Cutting an acyclic C₁₂H₁₄ hydrocarbon into fragments: lower bounds in the Hubbard model

The molecule is C₁₂H₁₄, with the SMILES C=CC=C(C=C)C(C=C)=CC=C. Its 12 carbons, numbered in that order, have one π orbital each, and the 11 bonds are 1–2–3–4–5–6, 7–8–9, 10–11–12, 4–7 and 7–10. The Hamiltonian is H = −t Σ hᵢⱼ + U Σ nᵢ↑nᵢ↓, where hᵢⱼ = Σσ (c†ᵢσ cⱼσ + h.c.) hops along a bond. Here t = 1 and U = 3, so energies are in units of t.

We bound E₀, the lowest energy of this finite lattice model with 12 π electrons, using interacting pieces of at most six atoms.

Bounds are rounded outwards (lower ones down, upper ones up), unless marked “about”. Gaps and percentages come from the printed numbers.

From above, the best determinant found, which breaks spin symmetry with |n↑ − n↓| up to 0.78, gives −6.507 and a Lanczos vector of spin 0 over 853,776 determinants gives E₀ ≤ −7.786, with a hopping energy of −12.2. For a lower bound, put xᵢ = nᵢ − 1 and qᵢ = xᵢ²/2. Since Σxᵢ = 0, the on-site terms equal 3Σqᵢ. If H is cut into pieces, E₀ is at least the sum of their lowest eigenvalues, each taken over all electron numbers N and spins S (Anderson's bound).

Start with the connected triples. Each term is shared equally among those of the 12 pieces that contain it. Like pieces share a row.

piece | how many | N, S | energy ≥
−h₁₂ − (1/2)h₂₃ + 3q₁ + (3/2)q₂ + (3/4)q₃ | 2 | 3, 1/2 | −1.35085
−(1/2)h₂₃ − (1/3)h₃₄ + (3/2)q₂ + (3/4)q₃ + (3/7)q₄ | 2 | 3, 1/2 | −0.75209
−(1/3)(h₃₄ + h₄₅) + (3/4)q₃ + (3/7)q₄ + q₅ | 2 | 3, 1/2 | −0.60490
−(1/3)h₃₄ − (1/4)h₄₇ + (3/4)q₃ + (3/7)(q₄ + q₇) | 2 | 3, 1/2 | −0.56133
−(1/3)h₄₅ − h₅₆ + (3/7)q₄ + q₅ + 3q₆ | 2 | 3, 1/2 | −1.32592
−(1/3)h₄₅ − (1/4)h₄₇ + (3/7)(q₄ + q₇) + q₅ | 2 | 3, 1/2 | −0.53187

So E₀ ≥ −2×1.35085 − 2×0.75209 − 2×0.60490 − 2×0.56133 − 2×1.32592 − 2×0.53187 = −10.25392. The pieces' ground states disagree: ⟨h₄₅⟩ is 0.57 in {4, 5, 6} but 1.37 in {4, 5, 7} (the symmetry-averaged trial state has 0.76), and ⟨q₄⟩ is 0.034 in {4, 5, 6} but 0.178 in {3, 4, 7} (the trial state has 0.151). Moving a little of a term to the piece where it contributes the higher energy raises the sum.

The next table tunes the shares, then adds a free-electron piece that spans the whole graph (its minimum is −Σ|one-electron levels|), and then lets overlapping pieces trade terms Sᵢ·Sⱼ, xᵢxⱼ and longer hops that cancel in the sum. A piece that lies inside a larger one is dropped.

pieces | how many | atoms in each | equal | tuned | free piece | trades | gap/hopping energy | seconds
bonds | 11 | 2 | −14.894 | −14.770 | −11.517 | −11.517 | 31% | 0.2
stars (an atom and its neighbours) | 8 | 3–4 | −9.568 | −8.577 | −8.577 | −8.505 | 5.9% | 0.3
connected triples | 12 | 3 | −10.254 | −9.206 | −9.082 | −9.040 | 10% | 0.5
connected sets of four | 16 | 4 | −10.704 | −8.379 | −8.379 | −8.300 | 4.2% | 1.4
bonds with all their neighbours | 7 | 4–6 | −9.842 | −8.264 | −8.264 | −8.184 | 3.3% | 6.6

For the bonds with all their neighbours, the three steps remove 77%, 0% and 4% of the equal shares' gap. Without the free piece, the tuned bonds do worse than simply dropping U, which gives about −14.43.

Here is a whole certificate on the bonds with all their neighbours, with the shares from the column “tuned” rounded. Two pieces are left with no terms. Copies are images under the symmetry (1↔12, 2↔11, 3↔10, 4↔7, 5↔8, 6↔9). A piece's slack is its mean in the symmetry-averaged trial state less its bound.

piece | copies | N, S | energy ≥ | slack
−(h₁₂ + h₂₃) − 0.3h₃₄ + 3(q₁ + q₂) + 2.4q₃ − 0.4q₄ | 2 | 3, 1/2 or 5, 1/2 | −1.801 | 0.095
−0.5h₃₄ − 0.9h₄₅ − 0.35h₄₇ − h₅₆ + 0.45q₃ + 2.45q₄ + 3(q₅ + q₆) − 0.05q₇ | 2 | 5, 1/2 | −2.038 | 0.116
−0.2(h₃₄ + h₇,₁₀) − 0.1(h₄₅ + h₇₈) − 0.3h₄₇ + 0.15(q₃ + q₁₀) + q₄ + q₇ | 1 | 6, 0 | −0.621 | 0.090

So E₀ ≥ −2×1.801 − 2×2.038 − 0.621 = −8.299. The slacks of all copies add up to 0.512, which is this certificate's gap up to rounding, and 45% of that lies in the piece on {3, 4, 5, 6, 7} and its image. The best entry in the table of all the cuts gives −8.184 ≤ E₀ ≤ −7.786.